²¹⁴Pb in the g9/2–i11/2–j15/2 shell model with a Gaussian force, spin 0

²¹⁴Pb is modelled as six neutrons outside an inert ²⁰⁸Pb core, in the finite basis of the orbits 1g9/2, 0i11/2 and 0j15/2 at ε = 0, 0.8 and 1.4 MeV. They interact only through the force v exp(−r₁₂²/(0.6 b)²), for oscillator orbitals of length b, with v = −48 MeV in spin singlets and 0 MeV in triplets. Bound E, the lowest of the 782 levels with spin I = 0 and either parity.

Bounds are rounded outwards (lower ones down, upper ones up). Gaps come from the printed numbers, and each set of other percentages is rounded to sum to 100%, counting any unlisted rest.

Diagonal elements of the interaction V, in MeV:
g9/2–g9/2, J = 0, 2, 4, 6, 8: −0.74, −0.24, −0.12, −0.08, −0.05
g9/2–i11/2, J = 1…10: 0, −0.02, −0.01, −0.03, −0.01, −0.05, −0.01, −0.10, −0.01, −0.29
g9/2–j15/2, J = 3…12: −0.41, −0.06, −0.16, −0.02, −0.11, −0.01, −0.08, −0.005, −0.05, 0
i11/2–i11/2, J = 0, 2, 4, 6, 8, 10: −0.85, −0.30, −0.15, −0.10, −0.07, −0.04
i11/2–j15/2, J = 2…13: −0.003, −0.02, −0.002, −0.04, −0.002, −0.07, −0.001, −0.11, −0.001, −0.19, −0.001, −0.56
j15/2–j15/2, J = 0, 2, 4, 6, 8, 10, 12, 14: −0.91, −0.35, −0.18, −0.12, −0.09, −0.07, −0.05, −0.04
Between J = 0 pairs in g9/2, i11/2, j15/2, V ≈ [−0.74, −0.37, −0.43; −0.37, −0.85, −0.84; −0.43, −0.84, −0.91].

Average over all determinants of (g9/2)⁶. Pair counts times means of the unrounded V are 15·(−0.11097) for g9/2–g9/2. With Σε = 0, this centroid, taken without regard to spin, is −1.66.

H is the sum over 15 pairs of V + (ε₁ + ε₂)/5, whose lowest eigenvalues are at least −1.646 (J = 0⁺), −0.391 (J = 2⁺), −0.389 (J = 0⁺) and −0.157 (J = 4⁺). So E ≥ 15·(−1.646) ≥ −24.69. By Yang's bound one pair state holds at most 6·34/(2·38) = 51/19 pairs, so filling the multiplets gives E ≥ (51/19)·(−1.646) + (234/19)·(−0.391) ≥ −9.24.

Minimizing ⟨H⟩ over two-body density matrices that obey necessary conditions gives a lower bound. Coupled to good angular momentum, the matrix has 91 entries, with ⟨I²⟩ = 0. D, Q and G require ⟨O†O⟩ ≥ 0 for O = aa, a†a† and a†a, and T1 and T2 require ⟨O†O + OO†⟩ ≥ 0 for a†a†a† and a†a†a, in blocks labelled by the rank and parity of O. Where a row's optimum clearly violates a block not yet imposed, one is named.
conditions | blocks, largest size | E ≥ | gap | violated eigenvalue | time
D | 25, 4 | −15.8968 | 818% | G(1⁺): −0.62 | 20 ms
DQ | 50, 4 | −15.8968 | 818% | G(1⁺): −0.62 | 50 ms
DG | 53, 5 | −3.2482 | 2.4% | T2(15/2⁺): −0.22 | 0.1 s
DQG | 78, 5 | −3.2482 | 2.4% | T2(15/2⁺): −0.22 | 0.1 s
+T1 | 117, 24 | −3.2475 | 2.4% | T2(3/2⁺): −0.054 | 0.8 s
+T2 | 160, 73 | −3.2152 | 0.28% | – | 9.6 s
From above, seniority 0 (10 states, 9 ms) gives −3.2060 and diagonalization in the better parity sector (61,207 states, 4 s) gives −3.2108. So −3.2152 ≤ E ≤ −3.2108 MeV, with the lower bound from the +T2 row, whose own certificate isn't printed. Gaps to that upper bound are shares of 1.5508 MeV, the trial state's gain below the centroid.

In the trial state, the DQG certificate's squares make up its gap of 0.0374 MeV (D 62%, G 38%). Of its 28 G blocks, these matter most. Listed, from unrounded values, are the lowest eigenvalue at the DQ optimum, the MeV lost if the block is dropped, its squares' value in the trial state, and the main transitions in its leading square (where that is well determined).
block | eigenvalue | loss | value | transitions
(1⁺) | −0.62 | 0.54 | <0.001 | –
(3⁻) | −0.46 | 0.068 | 0.004 | 56% j15/2→g9/2, 30% j15/2→i11/2, 11% i11/2→j15/2
(2⁻) | −0.58 | 0.029 | <0.001 | 76% j15/2→i11/2, 24% i11/2→j15/2
(7⁺) | −0.61 | 0.029 | <0.001 | 71% j15/2→j15/2, 26% g9/2→g9/2
(3⁺) | −0.61 | 0.025 | <0.001 | 65% j15/2→j15/2, 27% g9/2→g9/2, 6% i11/2→g9/2
(5⁺) | −0.61 | 0.025 | <0.001 | 79% j15/2→j15/2, 17% g9/2→g9/2
(9⁺) | −0.61 | 0.015 | <0.001 | 56% j15/2→j15/2, 30% g9/2→g9/2, 9% i11/2→g9/2
(2⁺) | −0.48 | 0.0082 | 0.003 | 95% i11/2→g9/2, 5% g9/2→i11/2

The orbits' occupations (uncertified), and the number of pairs in the fullest J = 0 state:
optimum | g9/2 | i11/2 | j15/2 | pairs
DQ | 1.51 | 2.51 | 1.98 | 9.44
DQG | 4.89 | 0.76 | 0.36 | 2.15
+T1 | 4.89 | 0.76 | 0.35 | 2.15
+T2 | 4.96 | 0.70 | 0.33 | 2.16
seniority 0 | 4.96 | 0.71 | 0.34 | 2.16
diagonalization | 4.97 | 0.70 | 0.33 | 2.16

The lowest level of each of these spins, with the same H, has these two lower bounds and upper bound:
I | DQG | +T2 | E ≤
0 | −3.25 | −3.22 | −3.21
2 | −3.24 | −3.21 | −2.42
4 | −3.22 | −3.17 | −2.29
6 | −3.17 | −3.10 | −2.24
8 | −3.10 | −3.00 | −2.22
10 | −3.01 | −2.86 | −1.82
These figures can't order I = 2 against I = 0. Above the I = 0 level, I = 4 lies at 0.04 to 0.93, I = 6 lies at 0.11 to 0.98 and I = 8 lies at 0.21 to 1.00 MeV, and I = 10 lies above it too.